Conditions for an energy difference from 2-RDM bounds: 7 electrons in 8 orbitals of the radical [CH2]C=BC with its C1–C2 bond stretched to 1.55 Å

The radical C₃H₆B (SMILES [CH2]C=BC, with its heavy atoms numbered from the left), with its C1–C2 bond stretched from 1.38 to 1.55 Å. Its heavy atoms lie in the xy plane. Bond lengths in Å: C2–B 1.43; C4–H9, C4–H10 1.09. We keep 7 electrons in 8 localized ROHF/cc-pVDZ orbitals of the doublet, and freeze the other 22. Filled in the mean field: 1 = σ(C4–H9), 2 = σ(C4–H10), 3 = πz(C2–B). Half filled: 4 = pz(C1). Empty: 5 = p(B), 6 = πz*(C2–B), 7 = σ*(C4–H9), 8 = σ*(C4–H10).

H = Σ h_pq E_pq + ½ Σ (pq|rs)(E_pq E_rs − δ_qr E_ps), where E_pq = a_p†a_q + b_p†b_q, and a and b annihilate up and down electrons. Our bounds are for this finite model, defined by these rounded integrals, with h_pq = h_qp, (pq|rs) = (qp|rs) = (rs|pq) and all others zero. Repulsion integrals under 15 were replaced by their mean field. All energies are in millihartree.
h11 = −2639, h22 = −2639, h33 = −1730, h44 = −1346, h55 = −1708, h66 = −1511, h77 = −1789, h88 = −1789, h12 = −139, h13 = −21, h14 = −17, h15 = −67, h16 = −73, h17 = −203, h18 = −52, h23 = 21, h24 = 17, h25 = −67, h26 = 73, h27 = −52, h28 = −203, h34 = 75, h36 = 51, h46 = −133, h47 = 5, h48 = −5, h57 = 41, h58 = 41, h67 = 36, h68 = −36, h78 = −4
(11|11) = 678, (11|22) = 407, (11|33) = 181, (11|44) = 131, (11|55) = 261, (11|66) = 221, (11|77) = 626, (11|88) = 415, (22|22) = 678, (22|33) = 181, (22|44) = 131, (22|55) = 261, (22|66) = 221, (22|77) = 415, (22|88) = 626, (33|33) = 405, (33|44) = 282, (33|55) = 331, (33|66) = 402, (33|77) = 179, (33|88) = 179, (44|44) = 468, (44|55) = 213, (44|66) = 265, (44|77) = 130, (44|88) = 130, (55|55) = 489, (55|66) = 382, (55|77) = 257, (55|88) = 257, (66|66) = 438, (66|77) = 219, (66|88) = 219, (77|77) = 630, (77|88) = 425, (88|88) = 630
(12|12) = 17, (17|17) = 151, (18|18) = 19, (27|27) = 19, (28|28) = 151, (34|34) = 44, (36|36) = 101, (46|46) = 34, (56|56) = 15, (78|78) = 21
(11|12) = 20, (11|14) = 21, (11|15) = 32, (11|16) = 42, (11|25) = 18, (11|26) = −15, (11|27) = 26, (11|28) = 93, (11|34) = −30, (11|36) = −37, (11|46) = 33, (11|67) = 16, (22|12) = 20, (22|15) = 18, (22|16) = 15, (22|17) = 93, (22|18) = 26, (22|24) = −21, (22|25) = 32, (22|26) = −42, (22|34) = −30, (22|36) = −37, (22|46) = 33, (22|68) = −16, (33|17) = 16, (33|28) = 16, (33|34) = −29, (33|36) = 60, (44|34) = 74, (44|36) = 20, (44|46) = −64, (55|17) = 36, (55|28) = 36, (55|34) = −57, (55|36) = −49, (55|46) = 52, (66|16) = −15, (66|17) = 26, (66|26) = 15, (66|28) = 26, (66|34) = −44, (66|36) = 31, (66|46) = 25, (77|14) = 19, (77|15) = 28, (77|16) = 38, (77|25) = 17, (77|26) = −18, (77|27) = 19, (77|28) = 100, (77|34) = −29, (77|36) = −36, (77|37) = 15, (77|46) = 32, (77|67) = 16, (77|68) = −17, (88|15) = 17, (88|16) = 18, (88|17) = 100, (88|18) = 19, (88|24) = −19, (88|25) = 28, (88|26) = −38, (88|34) = −29, (88|36) = −36, (88|38) = −15, (88|46) = 32, (88|67) = 17, (88|68) = −16
(12|18) = 16, (12|27) = 16, (12|78) = 15, (17|28) = 40, (17|67) = 16, (18|78) = 17, (27|78) = 17, (28|68) = −16, (34|46) = −32, (36|46) = −31

Let Δ be the energy of the lowest singlet with 8 electrons less that of the lowest doublet with 7, which is the energy of attaching an electron within these orbitals. The difference of two lower bounds only estimates Δ. A rigorous window takes each lower bound against the other state's upper bound, so its width is the sum of the two gaps. Which conditions narrow it? The variational 2-RDM (two-electron reduced density matrix) lower bound, or bootstrap, is a semidefinite program. Its unknowns are the one- and two-body moments (expectation values), and it minimizes ⟨H⟩ under conditions that the true state meets. The moments that it finds, the minimizer, need not be those of any state. They can be taken real, and averaged over spin rotations. For an open shell, averaging over rotations makes the program smaller but the bound weaker. We start with the sum rules ⟨N⟩ = 7, ⟨E_pq N⟩ = 7⟨E_pq⟩ and ⟨S²⟩ = ¾ for the doublet, or ⟨N⟩ = 8, ⟨E_pq N⟩ = 8⟨E_pq⟩ and ⟨S²⟩ = 0 for the singlet, and with ⟨O†O⟩ ≥ 0 for every O that removes two electrons (the P condition), adds two (Q) or moves one (G). At each step we try further conditions, going on to larger ones, up to a limit, if none gains much. We shortlist them by their results, and from that list keep for both states the cheapest that narrows the window at least two thirds as much as the best. Where a cost differs between the states we give the larger.

For orbital 1, say, α1 = a1†a1, β1 = b1†b1, α1′ = 1 − α1, n1 = E11, m1 = 2 − n1, q1 = n1 − 1, S1 is its spin, and z1, s1 and d1 project on zero, single and double occupation. Numbers are computed in floating point unless they are called proved. Proved bounds are rounded outwards. Unproved energies and gains can be off by 1 in their last digit, as we round them so that they add up. Working uses the printed numbers, an expectation value given without working uses the unrounded moments, and a 0 may be a small number rounded.

The upper bounds come from trial states. Their main configurations are given as the number of electrons in each orbital, with their weights rounded down.
With 7 electrons, the lowest doublet eigenvector is at −9568.173, with 22210000 92.8%, 22110100 2.4%, 22010200 1.9%, 02210020 0.74%, 20210002 0.74%, 22200100 0.47%.
With 8 electrons, the lowest singlet eigenvector is at −9435.354, with 22220000 83.3%, 22210100 11.7%, 22020200 1.3%, 02220020 0.67%, 20220002 0.67%, 22120100 0.49%.
They put Δ at 132.819.

Step 1. P, Q and G leave gaps of 4.402 and 2.901. So the difference of the two lower bounds has an error of +1.501, and the window on Δ has width 7.303.

We look at the doublet. We show a few of the moments, rounded, in units of 10⁻⁴. We mostly pick ones that differ a lot from the trial state's, or that a test below depends on.
moment | meaning | trial state | minimizer
d7 | σ*(C4–H9) doubly occupied | 81 | 91
m1m3 | holes in σ(C4–H9) times holes in πz(C2–B) | 13 | 249
m2m3 | holes in σ(C4–H10) times holes in πz(C2–B) | 13 | 249
m3n6 | holes in πz(C2–B) times electrons in πz*(C2–B) | 1112 | 1385
m3q4 | holes in πz(C2–B) times excess electrons in pz(C1) | −16 | 60
S4·S7 | spin correlation of pz(C1) and σ*(C4–H9) | −1 | 39
E63² | a pair from πz(C2–B) to πz*(C2–B) | −2756 | −3062
Against the trial state, the minimizer changes the terms of H that move no electrons by +10.52. Among the others, it saves most on moving a pair from πz(C2–B) to πz*(C2–B) (−3.09), then an electron from πz(C2–B) to πz*(C2–B) (−1.85), then an electron from pz(C1) to πz*(C2–B) (−1.84).

To find the numbered tests, we scan thousands of simple inequalities at the minimizer, and pick a few that it breaks, favouring short ones with a large estimated gain.

(1) The spin of pz(C1) can couple to σ*(C4–H9) only while that holds one electron, and S4·S7 is −¾ in a singlet and ¼ in a triplet. So S4·S7 ≤ ¼ s7.
⟨¼ s7 − S4·S7⟩ = ¼(25) − 39 ≈ −33, which is impossible. The trial state gives 5.7.

(2) An odd number of electrons in πz(C2–B), pz(C1) and πz*(C2–B) leaves a net spin. With Y = m3 − q4 − n6 and T = S3 + S4 + S6, Y + 2Tz is odd, so its square is at least 1, and averaging over rotations gives 3Y² + 4T² ≥ 3.
⟨Y²⟩ = ⟨1 + m3 + n6 + 2 z3 − s4 + 2 d6 − 2 m3q4 − 2 m3n6 + 2 q4n6⟩ = 10000 + 814 + 845 + 2(303) − 9854 + 2(327) − 2(60) − 2(1385) + 2(−54) = 67
⟨T²⟩ = ⟨¾ s3 + ¾ s4 + ¾ s6 + 2 S3·S4 + 2 S3·S6 + 2 S4·S6⟩ = ¾(207) + ¾(9854) + ¾(191) + 2(−171) + 2(32) + 2(−144) = 7123
⟨3Y² + 4T² − 3⟩ = 3(67) + 4(7123) − 30000 = −1307, which is impossible. The trial state gives 43.

We look at the singlet.
moment | meaning | trial state | minimizer
n5 | electrons in p(B) | 1 | 180
m2n8 | holes in σ(C4–H10) times electrons in σ*(C4–H10) | 336 | 373
S4·S5 | spin correlation of pz(C1) and p(B) | 0 | −91
E63 | an electron from πz(C2–B) to πz*(C2–B) | −660 | −631
E87² | a pair from σ*(C4–H9) to σ*(C4–H10) | 30 | 73
Against the trial state, the minimizer changes the terms of H that move no electrons by +8.98. Among the others, it saves most on moving an electron from πz(C2–B) to πz*(C2–B) (−1.35), then an electron from pz(C1) to πz*(C2–B) (−1.19), then a pair from πz(C2–B) to πz*(C2–B) (−1.08).

Erdahl's T1 condition is ⟨O†O + OO†⟩ ≥ 0 for any sum O of products of three annihilators. The three-body terms cancel.
(3) This tests the amplitude for moving a pair from σ*(C4–H9) to σ*(C4–H10) with the T1 operators u = a2a8b8 and v = a2a7b7, writing (u,v) for ⟨u†v + vu†⟩.
(u,u) = ⟨α2α8β8 + α2′α8′β8′⟩ = ⟨½ m2 + d8 − ½ m2n8⟩ = ½(195) + 92 − ½(373) = 3
(v,v) = ⟨α2α7β7 + α2′α7′β7′⟩ = ⟨½ m2 + d7 − ½ m2n7⟩ = ½(195) + 92 − ½(107) = 136
(u,v) = ⟨a8†b8†b7a7⟩ = ⟨½ E87²⟩ = ½(73) = 36.5
For O = 4u − v, (O,O) = 16(3) + 136 − 8(36.5) = −108, which is impossible. The trial state gives 90. Mixing in 108/198 ≈ 55% of the trial state would repair it, so alone it can close at most that much of the gap.

T2 is like T1, but for products of a creator followed by two annihilators. Braces limit O to some orbitals. Three sets in braces give the orbitals for each of O's three factors. Doublet or quartet limits O to that spin. We can ask that a few orbitals have a positive reduced density matrix, with only the electron numbers and spins that the other orbitals can complete. Its higher moments are new unknowns, shared with any other condition on those orbitals.
A condition's cost is its number of Lagrange multipliers: one for an equation or inequality, and r(r + 1)/2 for each spin block with r rows, which makes 6304 for P, Q and G. Its gain is the rise in the bound when we add it and solve again.
To search for good orbitals for a type of condition, we estimate the gains of many choices for one state, solve with up to three of the most promising, and list the best for that state. Other candidates may just take the orbitals of a numbered test. In all we solve with 14 conditions, and list 9.
condition | cost | doublet's gain | singlet's gain | error | width
(3) alone | 1 | 0.031 | 0.098 | +1.568 | 7.174
(3) with any coefficients | 3 | 0.034 | 0.102 | +1.569 | 7.167
density matrix of {4,7} | 15 | 0.061 | 0.000 | +1.440 | 7.242
T1 on {3,4,6} | 37 | 1.880 | 0.435 | +0.056 | 4.988
(2) for every choice of orbitals | 56 | 0.425 | 0.089 | +1.165 | 6.789
(1) for every choice of orbitals | 56 | 0.256 | 0.012 | +1.257 | 7.035
density matrix of {3,4,6} | 105 | 2.448 | 0.623 | −0.324 | 4.232
quartet T2 on {3,4,6,8} | 300 | 0.882 | 0.205 | +0.824 | 6.216
T1 on {2,4,6}{3,4,6}{3,4,8} | 520 | 2.093 | 0.576 | −0.016 | 4.634
We keep T1 on {3,4,6}, and the gaps become 2.522 and 2.466.

Step 2. The doublet has the larger gap.
moment | meaning | trial state | minimizer
m1m3 | holes in σ(C4–H9) times holes in πz(C2–B) | 13 | 231
m1n7 | holes in σ(C4–H9) times electrons in σ*(C4–H9) | 334 | 366
m2m3 | holes in σ(C4–H10) times holes in πz(C2–B) | 13 | 231
m3n6 | holes in πz(C2–B) times electrons in πz*(C2–B) | 1112 | 1203
E63 | an electron from πz(C2–B) to πz*(C2–B) | −109 | −96

The negative eigenvalues of the whole T1 matrix, over spin orbitals, add up to −1659 in those units, with most weight on products of the orbitals 346 (6%), 147 (5%), 248 (5%) and 167 (5%). Those of T2 add up to −7769, led by 6†46 (3%), 4†36 (3%), 3†34 (2%) and 3†16 (2%).

(4) This tests the amplitude for moving a pair from σ*(C4–H9) to σ*(C4–H10) with the T1 operators u = a1a7b7 and v = a1a8b8.
(u,u) = ⟨α1α7β7 + α1′α7′β7′⟩ = ⟨½ m1 + d7 − ½ m1n7⟩ = ½(197) + 89 − ½(366) = 4.5
(v,v) = ⟨α1α8β8 + α1′α8′β8′⟩ = ⟨½ m1 + d8 − ½ m1n8⟩ = ½(197) + 89 − ½(105) = 135
(u,v) = ⟨a8†b8†b7a7⟩ = ⟨½ E87²⟩ = ½(64) = 32
For O = 5u − v, (O,O) = 25(4.5) + 135 − 10(32) = −72.5, which is impossible. The trial state gives 89. So alone it can close at most 72.5/161.5 ≈ 45% of the gap.

(5) An odd number of electrons in πz(C2–B), pz(C1) and πz*(C2–B) leaves a net spin. With Y = m3 − q4 − 2 n5 − n6 and T = S3 + S4 + S6, Y + 2Tz is odd, so 3Y² + 4T² ≥ 3.
⟨Y²⟩ = ⟨1 + m3 + 4 n5 + n6 + 2 z3 − s4 + 8 d5 + 2 d6 − 2 m3q4 − 4 m3n5 − 2 m3n6 + 4 q4n5 + 2 q4n6 + 4 n5n6⟩ = 10000 + 773 + 4(23) + 806 + 2(229) − 9896 + 8(4) + 2(256) − 2(−10) − 4(36) − 2(1203) + 4(−10) + 2(−90) + 4(9) = 63
⟨T²⟩ = ⟨¾ s3 + ¾ s4 + ¾ s6 + 2 S3·S4 + 2 S3·S6 + 2 S4·S6⟩ = ¾(316) + ¾(9896) + ¾(294) + 2(−161) + 2(61) + 2(−122) = 7435.5
⟨3Y² + 4T² − 3⟩ = 3(63) + 4(7435.5) − 30000 = −69, which is impossible. The trial state gives 48. So alone it can close at most 69/117 ≈ 59% of the gap.

We solve with 18 conditions, and list 11.
condition | cost | doublet's gain | singlet's gain | error | width
(4) alone | 1 | 0.017 | 0.118 | +0.157 | 4.853
(5) alone | 1 | 0.024 | 0.000 | +0.032 | 4.964
T1 on {1,7,8} | 37 | 0.026 | 0.148 | +0.178 | 4.814
T2 on {3,6}†{4,6}{3,4,6} | 157 | 0.220 | 0.001 | −0.163 | 4.767
T1 on {1,2,7,8} | 220 | 0.257 | 0.348 | +0.147 | 4.383
quartet T2 on {3,4,5,6} | 300 | 0.396 | 0.037 | −0.303 | 4.555
(4) for every choice of orbitals | 336 | 0.025 | 0.156 | +0.187 | 4.807
density matrices of {1,2,8}, {1,7,8}, {2,7,8} and {3,4,6} | 420 | 1.109 | 0.826 | −0.227 | 3.053
quartet T2 on {1,7,8}†{1,6,7,8}{2,6,7,8} | 465 | 0.367 | 0.241 | −0.070 | 4.380
T1 on {1,2,6,7,8} | 875 | 0.768 | 0.749 | +0.037 | 3.471
T2 on {3,4,6}†{3,4}{1,2,4,6} | 1266 | 0.500 | 0.090 | −0.354 | 4.398
We keep the density matrices of {1,2,8}, {1,7,8}, {2,7,8} and {3,4,6}, and the gaps become 1.413 and 1.640. The window is narrower, but the two errors cancel less well than before.

Step 3. The singlet has the larger gap.
moment | meaning | trial state | minimizer
m1n6 | holes in σ(C4–H9) times electrons in πz*(C2–B) | 31 | 219
m2n6 | holes in σ(C4–H10) times electrons in πz*(C2–B) | 31 | 217
m3n5 | holes in πz(C2–B) times electrons in p(B) | 1 | 45
m4n5 | holes in pz(C1) times electrons in p(B) | 1 | 49
E86 | an electron from πz*(C2–B) to σ*(C4–H10) | 252 | 287

(6) This tests the amplitude for moving an electron from σ(C4–H9) to pz(C1) with the T1 operators u = a3a4a5, v = a1a3a5 and w = a2a3a5.
(u,u) = ⟨α3α4α5 + α3′α4′α5′⟩ = ⟨½ n5 + ¼ m3m4 − ¼ m3n5 − ¼ m4n5 + ⅓ S3·S4 + ⅓ S3·S5 + ⅓ S4·S5⟩ = −2, which is already impossible
(v,v) = ⟨α1α3α5 + α1′α3′α5′⟩ = ⟨½ n5 + ¼ m1m3 − ¼ m1n5 − ¼ m3n5 + ⅓ S1·S3 + ⅓ S1·S5 + ⅓ S3·S5⟩ = 35
(w,w) = ⟨α2α3α5 + α2′α3′α5′⟩ = ⟨½ n5 + ¼ m2m3 − ¼ m2n5 − ¼ m3n5 + ⅓ S2·S3 + ⅓ S2·S5 + ⅓ S3·S5⟩ = 35
(u,v) = ⟨a4†a1α3′ − a4†a1α5⟩ = ⟨⅙ E41m3 − ⅙ E41n5 + ⅙ E43E31 + ⅙ E51E45⟩ = 9
(u,w) = ⟨a4†a2α3′ − a4†a2α5⟩ = ⟨⅙ E42m3 − ⅙ E42n5 + ⅙ E43E32 + ⅙ E52E45⟩ = −9
(v,w) = ⟨−a2†a1α3′ + a2†a1α5⟩ = ⟨−⅙ E21m3 + ⅙ E21n5 − ⅙ E23E31 − ⅙ E51E25⟩ = −14
For O = 6u − v + w, (O,O) = 36(−2) + 35 + 35 − 12(9) + 12(−9) − 2(−14) = −190, which is impossible. The trial state gives 25.3.

We solve with 20 conditions, and list 11.
condition | cost | doublet's gain | singlet's gain | error | width
(6) alone | 1 | 0.000 | 0.021 | −0.206 | 3.032
(6) with any coefficients | 6 | 0.000 | 0.022 | −0.205 | 3.031
quartet T2 on {2,3,4,6}†{2,6,8}{3,6,8} | 300 | 0.046 | 0.102 | −0.171 | 2.905
T1 on {1,2,6,7,8} | 875 | 0.261 | 0.261 | −0.227 | 2.531
density matrix of {1,4,6,7} | 945 | 0.228 | 0.256 | −0.199 | 2.569
T2 on {2,3,4,6}†{2,8}{3,6,8} | 1200 | 0.060 | 0.102 | −0.185 | 2.891
quartet T2 on {1,2,6,7,8} | 1275 | 0.203 | 0.206 | −0.224 | 2.644
T1 on {1,2,4,6,7,8} | 2695 | 0.457 | 0.502 | −0.182 | 2.094
T2 on {1,3,4,5,6,7}†{6,7}{1,3,6,7} | 3093 | 0.086 | 0.142 | −0.171 | 2.825
quartet T2 on {1,2,3,4,5,6,7,8}†{1,4,6,7}{3,4,6,7} | 3240 | 0.209 | 0.314 | −0.122 | 2.530
T1 on {1,3,4}{3,6,7}{2,3,5,6,7,8} | 3346 | 0.147 | 0.203 | −0.171 | 2.703
We keep T1 on {1,2,4,6,7,8}, and the gaps become 0.956 and 1.138.

Step 4. The singlet has the larger gap.
moment | meaning | trial state | minimizer
m2n6 | holes in σ(C4–H10) times electrons in πz*(C2–B) | 31 | 170
m3n6 | holes in πz(C2–B) times electrons in πz*(C2–B) | 640 | 663
m4n6 | holes in pz(C1) times electrons in πz*(C2–B) | 1353 | 1382
n6n8 | electrons in πz*(C2–B) times electrons in σ*(C4–H10) | 32 | 173
E76 | an electron from πz*(C2–B) to σ*(C4–H9) | −252 | −280

(7) This tests the amplitude for moving an electron from πz*(C2–B) to σ*(C4–H9) with the T1 operators u = a3a4a6, v = a2a3a8 and w = a3a4a7.
(u,u) = ⟨α3α4α6 + α3′α4′α6′⟩ = ⟨½ n6 + ¼ m3m4 − ¼ m3n6 − ¼ m4n6 + ⅓ S3·S4 + ⅓ S3·S6 + ⅓ S4·S6⟩ = 0
(v,v) = ⟨α2α3α8 + α2′α3′α8′⟩ = ⟨½ n8 + ¼ m2m3 − ¼ m2n8 − ¼ m3n8 + ⅓ S2·S3 + ⅓ S2·S8 + ⅓ S3·S8⟩ = 29
(w,w) = ⟨α3α4α7 + α3′α4′α7′⟩ = ⟨½ n7 + ¼ m3m4 − ¼ m3n7 − ¼ m4n7 + ⅓ S3·S4 + ⅓ S3·S7 + ⅓ S4·S7⟩ = 44
(u,v) = ⟨−a2†a8†a6a4⟩ = ⟨−⅙ E24E86 + ⅙ E84E26⟩ = −4
(u,w) = ⟨a7†a6 − a7†a6α3′ − a7†a6α4′⟩ = ⟨½ E76 − ⅙ E76m3 − ⅙ E76m4 − ⅙ E73E36 − ⅙ E74E46⟩ = −7
(v,w) = ⟨−a2†a8†a7a4⟩ = ⟨−⅙ E24E87 + ⅙ E84E27⟩ = 1
For O = 9u + v + w, (O,O) = 81(0) + 29 + 44 + 18(−4) + 18(−7) + 2(1) = −123, which is impossible. The trial state gives 99.

T2′ extends T2 by letting each of its two squares add its own single annihilators, on any of the same orbitals, to O.
We solve with 18 conditions, and list 11.
condition | cost | doublet's gain | singlet's gain | error | width
(7) with any coefficients | 6 | 0.000 | 0.016 | −0.166 | 2.078
T1 on {3}{2,4}{6,7,8} | 99 | 0.003 | 0.032 | −0.153 | 2.059
density matrix of {1,3,6,7} | 945 | 0.158 | 0.144 | −0.196 | 1.792
density matrix of {2,3,4,6} | 945 | 0.123 | 0.170 | −0.135 | 1.801
T1 on {3}{1,2,4,5,6}{2,3,5,6,7,8} | 1271 | 0.062 | 0.121 | −0.123 | 1.911
quartet T2 on {2,3,4,6,8} | 1275 | 0.064 | 0.064 | −0.182 | 1.966
density matrices of {1,3,4,6} and {2,3,4,6} | 1890 | 0.218 | 0.310 | −0.090 | 1.566
T2 on {1,2,3,4,6}†{3,4,6}{2,3,4,6} | 3315 | 0.080 | 0.072 | −0.190 | 1.942
T1 on {1,2,3,4,6,7,8} | 6958 | 0.303 | 0.261 | −0.224 | 1.530
T2′ on {1,2,3,4,6}†{3,4,6}{1,2,3,4,6} | 7705 | 0.223 | 0.270 | −0.135 | 1.601
T2 on {2,3,4,6,8}†{2,3,4,6}{3,4,6,8} | 7945 | 0.127 | 0.111 | −0.198 | 1.856
We keep the density matrices of {1,3,4,6} and {2,3,4,6}, and the gaps become 0.738 and 0.828.

Step 5. The singlet has the larger gap.
moment | meaning | trial state | minimizer
n5 | electrons in p(B) | 1 | 38
m3n5 | holes in πz(C2–B) times electrons in p(B) | 1 | 21
m3n6 | holes in πz(C2–B) times electrons in πz*(C2–B) | 640 | 660
S4·S5 | spin correlation of pz(C1) and p(B) | 0 | −18
E86 | an electron from πz*(C2–B) to σ*(C4–H10) | 252 | 280

(8) This tests the amplitude for moving an electron from πz*(C2–B) to σ*(C4–H9) with the T1 operators u = a3a5a6, v = a3a5a7 and w = a3a5a8.
(u,u) = ⟨α3α5α6 + α3′α5′α6′⟩ = ⟨½ m3 − ¼ m3n5 − ¼ m3n6 + ¼ n5n6 + ⅓ S3·S5 + ⅓ S3·S6 + ⅓ S5·S6⟩ = 0
(v,v) = ⟨α3α5α7 + α3′α5′α7′⟩ = ⟨½ m3 − ¼ m3n5 − ¼ m3n7 + ¼ n5n7 + ⅓ S3·S5 + ⅓ S3·S7 + ⅓ S5·S7⟩ = 180
(w,w) = ⟨α3α5α8 + α3′α5′α8′⟩ = ⟨½ m3 − ¼ m3n5 − ¼ m3n8 + ¼ n5n8 + ⅓ S3·S5 + ⅓ S3·S8 + ⅓ S5·S8⟩ = 180
(u,v) = ⟨−a7†a6α3′ + a7†a6α5⟩ = ⟨−⅙ E76m3 + ⅙ E76n5 − ⅙ E73E36 − ⅙ E56E75⟩ = 11
(u,w) = ⟨−a8†a6α3′ + a8†a6α5⟩ = ⟨−⅙ E86m3 + ⅙ E86n5 − ⅙ E83E36 − ⅙ E56E85⟩ = −11
(v,w) = ⟨−a8†a7α3′ + a8†a7α5⟩ = ⟨−⅙ E87m3 + ⅙ E87n5 − ⅙ E83E37 − ⅙ E57E85⟩ = −1
For O = 17u − v + w, (O,O) = 289(0) + 180 + 180 − 34(11) + 34(−11) − 2(−1) = −386, which is impossible. The trial state gives 159.

We solve with 10 conditions, and list 6.
condition | cost | doublet's gain | singlet's gain | error | width
(8) with any coefficients | 6 | 0.000 | 0.010 | −0.080 | 1.556
T1 on {3,5,6,7,8} | 875 | 0.004 | 0.015 | −0.079 | 1.547
density matrix of {1,2,7,8} | 945 | 0.079 | 0.087 | −0.082 | 1.400
T2 on {1,2,3,7,8}†{1,2}{1,2,7,8} | 2155 | 0.025 | 0.020 | −0.095 | 1.521
quartet T2 on {1,2,3,6,7,8} | 4095 | 0.106 | 0.043 | −0.153 | 1.417
T1 on {1,2,3,4}{2,5,6,7}{1,2,3,6,7,8} | 8316 | 0.132 | 0.133 | −0.089 | 1.301
We keep T1 on {1,2,3,4}{2,5,6,7}{1,2,3,6,7,8}, and the gaps become 0.606 and 0.695.

In one more step we find no promising test that differs much from the earlier ones. We solve with 8 conditions, but the one that we would keep narrows the window by only 11%. We stop without it.

For comparison, P, Q and G would leave 0.799 and 0.775 with all of T1 at a cost of 15792, or 0.040 and 0.038 with all of T2′ at a cost of 164856.

For the member of the multiplet with Sz = S, which S₊ annihilates, instead of the average over rotations, P, Q and G alone would cost 18200 and leave an energy gap of 1.499 for the doublet.

For the conditions that we kept, the Lagrange multipliers write H as a constant plus terms with nonnegative expectation values (a sum-of-squares certificate, too long to print). Rounding them and the trial states, checking in exact arithmetic and rounding the result outwards proves −9568.780 ≤ E(doublet) ≤ −9568.172 and −9436.049 ≤ E(singlet) ≤ −9435.353.
So 132.123 ≤ Δ ≤ 133.427.